Casimir bounds for a Heisenberg magnet on an infinite chain of corner-sharing squares

Site i has spin sᵢ and spin vector Sᵢ (ħ = 1). H is the sum of h over all shifts of the site numbers by multiples of 3. Enclose the ground-state energy per cell, e₀, for
  (a) h = S₁·S₂ + S₁·S₃ + S₂·S₄ + S₃·S₄, with all spins 1/2
  (b) h = S₁·S₂ + S₁·S₃ + 2S₂·S₄ + 2S₃·S₄, with all spins 1/2
  (c) h = 4S₁·S₂ + 4S₁·S₃ + 3S₂·S₄ + 3S₃·S₄, with all spins 1/2

Bounds are rounded outwards (lower ones down, upper ones up). Percentages come from the rounded numbers as printed.

(a) Giving each term its own lowest eigenvalue, e₀ ≥ −3. Larger blocks can do better, and the addition of angular momenta solves some of them. Translates of a term count as the same term.

If the spins of two groups of sites add up to p ≥ q, the scalar product of their spin vectors is at least −q(p + 1). Allowing stars (a site with some of its neighbours), write h as the sum of the left sides in
  S₄·(S₂ + S₃ + S₅ + S₆) ≥ −(1/2)·3 = −3/2
So e₀ ≥ −3/2 = −1.5. Allowing bipartite blocks (two groups with every bond between them) gains nothing.

For an upper bound, take the state, repeated every six sites, with
  S₅ + S₆ + S₈ + S₉ (spin 2) and S₇ + S₁₀ (spin 1) coupled to spin 1 up, with scalar product −3 and ⟨S₅ᶻ⟩ = ⟨S₆ᶻ⟩ = ⟨S₈ᶻ⟩ = ⟨S₉ᶻ⟩ = 3/8, ⟨S₇ᶻ⟩ = ⟨S₁₀ᶻ⟩ = −1/4
In a group of sites at its largest spin p, Sᵢ acts as sᵢ/p times the group's spin, and an inner bond gives sᵢsⱼ. The moments follow from a rule: if spins p and q are coupled to total spin S with Sᶻ = S, the first has the mean z component [S(S+1) + p(p+1) − q(q+1)]/(2S + 2). A bond between separate factors of the state gives ⟨Sᵢᶻ⟩⟨Sⱼᶻ⟩. Two cells give e₀ ≤ [−3/8 − 3/8 − 3/8 − 3/8 + (−1/4)·(3/8) + (−1/4)·(3/8) − 3/8 − 3/8]/2 = −39/32 ≤ −1.2187.

Hence −1.5 ≤ e₀ ≤ −1.2187, a gap of 23% of the trial energy's depth below the spectrum's mean (at 0). A ring of 12 sites gives −1.456 (uncertified).

(b) Term by term, e₀ ≥ −9/2.

Allowing stars, write h as the sum of the left sides in
  S₄·(S₂ + S₃) ≥ −(1/2)·2 = −1
  S₄·(S₂ + S₃ + S₅ + S₆) ≥ −3/2
The shared terms add up: 1 + 1 = 2 for S₂·S₄, S₃·S₄. So e₀ ≥ −5/2 = −2.5. Allowing bipartite blocks gains nothing.

For an upper bound, take the state, repeated every three sites, with
  S₄ and S₂ + S₃ (spin 1) coupled to spin 1/2 up, with scalar product −1 and ⟨S₂ᶻ⟩ = ⟨S₃ᶻ⟩ = 1/3, ⟨S₄ᶻ⟩ = −1/6
This gives ⟨h⟩ = (−1/6)·(1/3) + (−1/6)·(1/3) + 2·(−1/2) + 2·(−1/2) = −19/9 ≤ −2.1111.

Hence −2.5 ≤ e₀ ≤ −2.1111, a gap of 18% of the trial energy's depth below the spectrum's mean (at 0). A ring of 12 sites gives −2.296.

(c) Term by term, e₀ ≥ −21/2.

Allowing stars, write h as the sum of the left sides in
  S₁·(S₂ + S₃) ≥ −1
  3S₄·(S₂ + S₃ + S₅ + S₆) ≥ −3·(1/2)·3 = −9/2
Here 1 + 3 = 4 for S₁·S₂, S₁·S₃. So e₀ ≥ −11/2 = −5.5. Allowing bipartite blocks gains nothing.

For an upper bound, take the state, repeated every six sites, with
  S₄ + S₇ (spin 1) and S₅ + S₆ + S₈ + S₉ (spin 2) coupled to spin 1 down, with scalar product −3 and ⟨S₄ᶻ⟩ = ⟨S₇ᶻ⟩ = 1/4, ⟨S₅ᶻ⟩ = ⟨S₆ᶻ⟩ = ⟨S₈ᶻ⟩ = ⟨S₉ᶻ⟩ = −3/8
Two cells give e₀ ≤ [4·(−3/8) + 4·(−3/8) + 3·(−3/8)·(1/4) + 3·(−3/8)·(1/4) + 4·(−3/8) + 4·(−3/8) + 3·(−3/8) + 3·(−3/8)]/2 = −141/32 ≤ −4.4062.

Hence −5.5 ≤ e₀ ≤ −4.4062, a gap of 25% of the trial energy's depth below the spectrum's mean (at 0). A ring of 12 sites gives −5.145.